Moment hierarchy for the mixed-spin (1, 1/2) Heisenberg model on a modulated body-centred cubic lattice, J = (−1, 0.6, 1)

Spins 1 (A sites) and 1/2 (B sites) sit on an infinite body-centred cubic lattice with a periodic pattern of couplings. Its 3D cell has four sites (A1, A2, B1, B2), and A2(1,0,0) is A2 shifted by (1,0,0) cells. Each cell's 16 bonds form three symmetry classes:
class 1, J₁ = −1: A1–A2, A1–A2(1,0,0), A1–A2(0,1,0), A1–A2(1,1,0) (making sheets)
class 2, J₂ = 0.6: A1–B1, A1–B1(1,0,0), A1–B1(0,−1,0), A1–B1(1,−1,0), A2–B2(0,0,−1), A2–B2(−1,0,−1), A2–B2(0,−1,−1), A2–B2(−1,−1,−1) (making sheets)
class 3, J₃ = 1: B1–B2, B1–B2(−1,0,0), B1–B2(0,1,0), B1–B2(−1,1,0) (making sheets)
H = Σ J Sᵢ·Sⱼ counts each bond once, with ħ = 1. Bound the ground-state energy per site, e.

Bounds and proved ranges are rounded outwards (lower ends down, upper ends up). Gaps and percentages come from the printed numbers.

Let c₁, c₂, c₃ be the means of ⟨S·S⟩ over each class. Then e = −c₁ + 1.2 c₂ + c₃. Squares give a first bound. Their four-spin terms cancel by S×S = iS, and an unbonded pair is given its extreme S·S.
Let S be B1's spin, and L₂ the sum over A1, A1(−1,0,0), A1(0,1,0), A1(−1,1,0) and L₃ the sum over B2, B2(−1,0,0), B2(0,1,0), B2(−1,1,0). For U = −6.6 S − 0.5 L₂ − 0.4 L₃ + iS×(L₂ + 0.8 L₃) and V = 3.3 + S·(L₂ + 0.8 L₃),
  0 ≤ U†·U + V² = 43.56 + 24.4 S·L₂ + 19.84 S·L₃ + L₂² + 1.6 L₂·L₃ + 0.64 L₃².
On average S·L₂ = 4c₂, S·L₃ = 4c₃, L₂² ≤ 20, L₂·L₃ ≤ 8 and L₃² ≤ 6, so 97.6 c₂ + 79.36 c₃ ≥ −80.2.
Multiplying by 0.0123 gives e ≥ −0.98646 + R, with the remainder R = −c₁ − 0.00048 c₂ + 0.02388 c₃ (rounded away from zero). Since c₁ ≤ 1, c₂ ≤ 1/2 and c₃ ≥ −3/4, R ≥ −1.01815. So e ≥ −2.0047.

Any state bounds e from above. These repeat a unit along the given cell vectors, perhaps with commuting or disjoint gates on top, so that interval arithmetic can evaluate them on the infinite lattice.
optimized unit | repeated by | e ≤
eight unentangled spins | (1,0,0) (0,1,0) (0,0,2) | −1.85 + 10⁻⁶
eight spins with 32 commuting gates exp(−iθSᶻSᶻ), one a bond, in local axes | (1,0,0) (0,1,0) (0,0,2) | −1.9190
one 8-site cluster | (1,0,0) (0,1,0) (0,0,2) | −1.8655
one 8-site cluster joined by four 2-site gates | (1,0,0) (0,1,0) (0,0,2) | −1.8734

The matrix ⟨P†Q⟩ over any list of operators is positive semidefinite in every state. A ground state averaged over symmetries keeps its energy, so entries can be equated under translations and 16 point operations, and many vanish or coincide by spin symmetries and time reversal. Optimizing over the remaining entries, or moments, is a semidefinite program, whose dual certificate is verified in interval arithmetic. Lists are centred on A1 and B1, with 1 included, and reach is the sum of an operator's sites' distances from the centre, in bonds. For example, with A1, A2, B1 as sites 0 to 2, the matrix's real part, summed over components, includes
P \ Q | S₀ | S₁ | S₂ | iS₀×S₁ | iS₀×S₂
S₀ | 2 | c₁ | c₂ | −c₁ | −c₂
S₁ | c₁ | 2 | ⟨S₁·S₂⟩ | c₁ | 0
S₂ | c₂ | ⟨S₁·S₂⟩ | 3/4 | 0 | c₂
iS₀×S₁ | −c₁ | c₁ | 0 | 4 − c₁ − ⟨(S₀·S₁)²⟩ | 2⟨S₁·S₂⟩ − Re⟨(S₀·S₁)(S₀·S₂)⟩
iS₀×S₂ | −c₂ | 0 | c₂ | 2⟨S₁·S₂⟩ − Re⟨(S₀·S₁)(S₀·S₂)⟩ | 1 − (1/2)c₂

rung | operators added (how many at each centre) | moments | e ≥ | relative gap to −1.9190 | uncertified c₁, c₂, c₃ | seconds
1 | Sᵢ to reach 1 (9+9) | 13 | −4.2197 | 120% | 2.00, −1.22, −0.75 | <0.1
2 | Sᵢ to reach 2 (35+35) | 52 | −4.2197 | 120% | 2.00, −1.22, −0.75 | <0.1
3 | Sᵢ·Sⱼ on bonds to reach 1 (8+8) | 60 | −3.3543 | 75% | 2.00, −0.75, −0.45 | <0.1
4 | Sᵢ×Sⱼ on bonds to reach 1 (8+8) | 60 | −1.9790 | 3.1% | 0.99, −0.58, −0.29 | <0.1
5 | rank-2 SᵢSⱼ on bonds to reach 1 (8+8) | 60 | −1.9790 | 3.1% | 0.99, −0.58, −0.29 | <0.1
6 | products of spins two steps apart to reach 2 (162+162) | 779 | −1.9478 | 1.5% | 0.99, −0.56, −0.29 | 0.6
7 | three-spin products to reach 2 (112+112) | 883 | −1.9462 | 1.4% | 0.99, −0.56, −0.29 | 2
8 | Sᵢ to reach 3 (91+91); Sᵢ·Sⱼ on bonds to reach 3 (64+64); Sᵢ×Sⱼ on bonds to reach 3 (64+64); rank-2 SᵢSⱼ on bonds to reach 3 (64+64) | 3095 | −1.9396 | 1.1% | 0.99, −0.55, −0.29 | 12
Rank 2 is the symmetric traceless part of the tensor product, and pairs two steps apart get all three products. Three-spin products live on connected triples, as Sᵢ(Sⱼ·Sₖ) and Sᵢ·(Sⱼ×Sₖ). The levels of a bond require −c₁ ≥ −1, but rungs 1, 2 and 3 have −2.00, −2.00 and −2.00. Rung 4 has −0.99.

Starting from rung 7's −1.9462, each group of operators is either dropped or extended by one shell, and the extensions' gains were used to choose rung 8:
operators | e ≥ if dropped | next reach (how many) | moments | e ≥ if extended
Sᵢ | −1.9559 | 3 (91+91) | 2259 | −1.9409
Sᵢ·Sⱼ on bonds | −1.9489 | 3 (64+64) | 1463 | −1.9459
Sᵢ×Sⱼ on bonds | −1.9554 | 3 (64+64) | 1983 | −1.9438
rank-2 SᵢSⱼ on bonds | −1.9462 | 3 (64+64) | 2471 | −1.9462
products of spins two steps apart | −1.9681 | not run | – | –
three-spin products | −1.9478 | not run | – | –
Dropping products of spins two steps apart costs most, 0.0219 or 81% of that rung's gap. Of the extensions that were run, that of Sᵢ gains most, 0.0053 or 19% of that rung's gap. Adding Sᵢ·Sⱼ on bonds gained 0.8654 at first, but only 0.0027 of that is lost by dropping them now.

Rung 8 raises the −2.0047 worked out above to −1.9396, with a separate certificate that isn't printed. So −1.9396 ≤ e ≤ −1.9190, which is 0.0690 to 0.0896 below the unentangled state's −1.85. Quantum Monte Carlo on 1024 sites at temperature 1/20 gives an uncertified −1.9292 ± 0.0004, 50% of the way from the lower bound to the upper. Minimizing and maximizing a mean under rung 7 and e ≤ −1.9190 bounds it too.
symmetry-averaged mean | rung 8, uncertified | best trial state | proved range
c₁ | 0.986 | 0.984 | ≥ 0.940
c₂ | −0.552 | −0.539 | −0.595 to −0.498
c₃ | −0.290 | −0.289 | −0.327 to −0.238
S·S on A1–B2 (2 steps) | 0.492 | not run | ≥ 0.402
S·S on A1–A1(1,0,0) (2 steps) | 0.991 | not run | ≥ 0.933
S·S on A1–A2(−1,0,0) (3 steps) | 0.987 | not run | ≥ 0.869
S·S on A1–A2(0,0,1) (3 steps) | −1.038 | not run | not run
S·S on A1–A1(0,0,1) (4 steps) | −1.043 | not run | not run

At other values of J₃, rung 7 and a state with commuting gates, its repeating unit and angles chosen afresh for each row, give these bounds, beside the rung's uncertified means:
J₃ | e ≥ | e ≤ | relative gap | c₁ | c₂ | c₃ | S·S on A1–B2
0.25 | −1.7408 | −1.7121 | 1.7% | 0.98 | −0.58 | −0.25 | 0.49
0.5 | −1.8057 | −1.7783 | 1.5% | 0.98 | −0.57 | −0.27 | 0.49
0.75 | −1.8745 | −1.8476 | 1.5% | 0.98 | −0.57 | −0.28 | 0.49
1.25 | −2.0202 | −1.9919 | 1.4% | 0.99 | −0.55 | −0.30 | 0.49
1.5 | −2.0958 | −2.0660 | 1.4% | 0.99 | −0.54 | −0.31 | 0.49
2 | −2.2514 | −2.2167 | 1.6% | 0.99 | −0.53 | −0.32 | 0.48